Stability against breakup of a negative biexciton with hole masses 3 and 1 and electron masses 10, 10 and 1

Five point charges move in continuous three-dimensional space, with H = Σ pᵢ²/2mᵢ + Σᵢ<ⱼ qᵢqⱼ/rᵢⱼ and ħ = 1. Particles 1 to 5 have charges −1, −1, +1, +1, −1 and masses 10, 10, 3, 1, 1. E is the bottom of the spectrum, at zero total momentum, with identical particles symmetric in space. Labels such as 13 name groups of particles. Is there a bound state, and by how much?

All bounds are rounded outwards (lower ones down, upper ones up). Percentages come from the printed numbers and, except the first trial function's, are rounded down.

By the HVZ theorem the continuum starts at the lowest breakup into two fragments. A trial energy proves binding only against lower bounds on those. A fragment with no attraction counts as 0, and a pair with attraction −g/r and ν = 1/mᵢ + 1/mⱼ has −g²/(2ν). Triples are bounded below by a verified local energy (Barta) or by their pairs, and quadruples by a splitting into triples. Upper bounds come from Gaussians or from their own breakups. Rounded outwards:
13, 23: g = 1, ν = 13/30, energy [−1.153847, −1.153846]
14, 24: g = 1, ν = 1.1, energy [−0.454546, −0.454545]
35: g = 1, ν = 4/3, energy −0.375
45: g = 1, ν = 2, energy −0.25
123: [−1.239670, −1.234789], at least 7.0% below its pair 13
124: [−0.503270, −0.501799], at least 10% below its pair 14
134, 234: [−1.155580, −1.153846], not shown to be below its pair 13
135, 235: [−1.155440, −1.153846], not shown to be below its pair 13
145, 245: [−0.455260, −0.454545], not shown to be below its pair 14
345: [−0.375825, −0.375000], not shown to be below its pair 35
1234: [−1.957151, −1.700144]
1235: [−1.358896, −1.234789]
1245: [−0.607173, −0.501799]
1345, 2345: [−1.432843, −1.403846]

The breakups, up to symmetry, are:
fragments | their charges | energy
1234 + 5 | 0, −1 | [−1.957151, −1.700144]
145 + 23 | −1, 0 | [−1.609107, −1.608391]
135 + 24 | −1, 0 | [−1.609986, −1.608391]
123 + 45 | −1, 0 | [−1.489670, −1.484789]
1345 + 2 | 0, −1 | [−1.432843, −1.403846]
1235 + 4 | −2, +1 | [−1.358896, −1.234789]
134 + 25 | +1, −2 | [−1.155580, −1.153846]
124 + 35 | −1, 0 | [−0.878270, −0.876799]
1245 + 3 | −2, +1 | [−0.607173, −0.501799]
345 + 12 | +1, −2 | [−0.375825, −0.375000]
125 + 34 | −3, +2 | 0
The lowest is 1234 + 5.

A first trial function is exp(−Σ aᵢⱼrᵢⱼ²), with a₁₃ = a₂₃ = 0.66, a₁₄ = a₂₄ = 0.10, a₃₅ = 0.0011, a₄₅ = 4.8×10⁻⁴ and the rest zero. Its kinetic energy is (3/2)Σaν ≈ (3/2)(2 × 0.66 × 13/30 + 2 × 0.10 × 1.1 + 0.0011 × 4/3 + 4.8×10⁻⁴ × 2) ≈ 1.192. Each ⟨1/r⟩ is √(8/(πΩ)), where Ω is the pair's resistance in a network of conductances aᵢⱼ: Ω₁₂ = 2.632, Ω₁₃ = Ω₂₃ = 1.415, Ω₁₄ = Ω₂₄ = 5.650, Ω₁₅ = Ω₂₅ = 634.4, Ω₃₄ = 5.747, Ω₃₅ = 633.4, Ω₄₅ = 635.7. The potential energy is 0.9836 − 2 × 1.342 − 2 × 0.6713 + 2 × 0.06336 + 0.6657 − 0.06341 − 0.06329 ≈ −2.377. The total, about −1.185, is 39% short of −1.957151.

Sums of such Gaussians, symmetrized and with every aᵢⱼ locally optimized as a random search adds terms, under a growing cap on their widths, give in ball arithmetic the upper bounds U. Margins are relative, and rounded down.
Gaussians | U | margin below −1.957151 | below −1.700144 (no proof) | seconds
1 | −1.3996 | −28.5% | −17.7% | 0.05
4 | −1.6249 | −17.0% | −4.43% | 0.3
12 | −1.6854 | −13.9% | −0.868% | 0.8
35 | −1.698691 | −13.3% | −0.0855% | 1.8
100 | −1.700126 | −13.2% | −0.00106% | 5.1
300 | −1.700237 | −13.2% | 0.00547% | 27

The best U is 9.3×10⁻⁵ below the fragments' own upper bound, but two upper bounds prove nothing. Binding stays unproved until 1234 + 5 can be shown to lie above −1.700237. A separate splitting of H into triples gives E ≥ −2.2903, so the binding energy is at most 0.591.

In the last trial state (⟨1/r⟩ is rounded so as to raise the energy, and ⟨r⟩ is uncertified):
pairs | qᵢqⱼ | ⟨1/r⟩ | ⟨r⟩ | ⟨r⟩ of the pair alone
12 | +1 | 0.87920 | 1.40 | –
13, 23 | −1 | 1.6672 | 1.00 | 0.650
14, 24 | −1 | 0.79933 | 1.82 | 1.65
15, 25 | +1 | 0.0049600 | 257 | –
34 | +1 | 0.65346 | 2.03 | –
35 | −1 | 0.0049599 | 257 | 2.00
45 | −1 | 0.0049600 | 257 | 3.00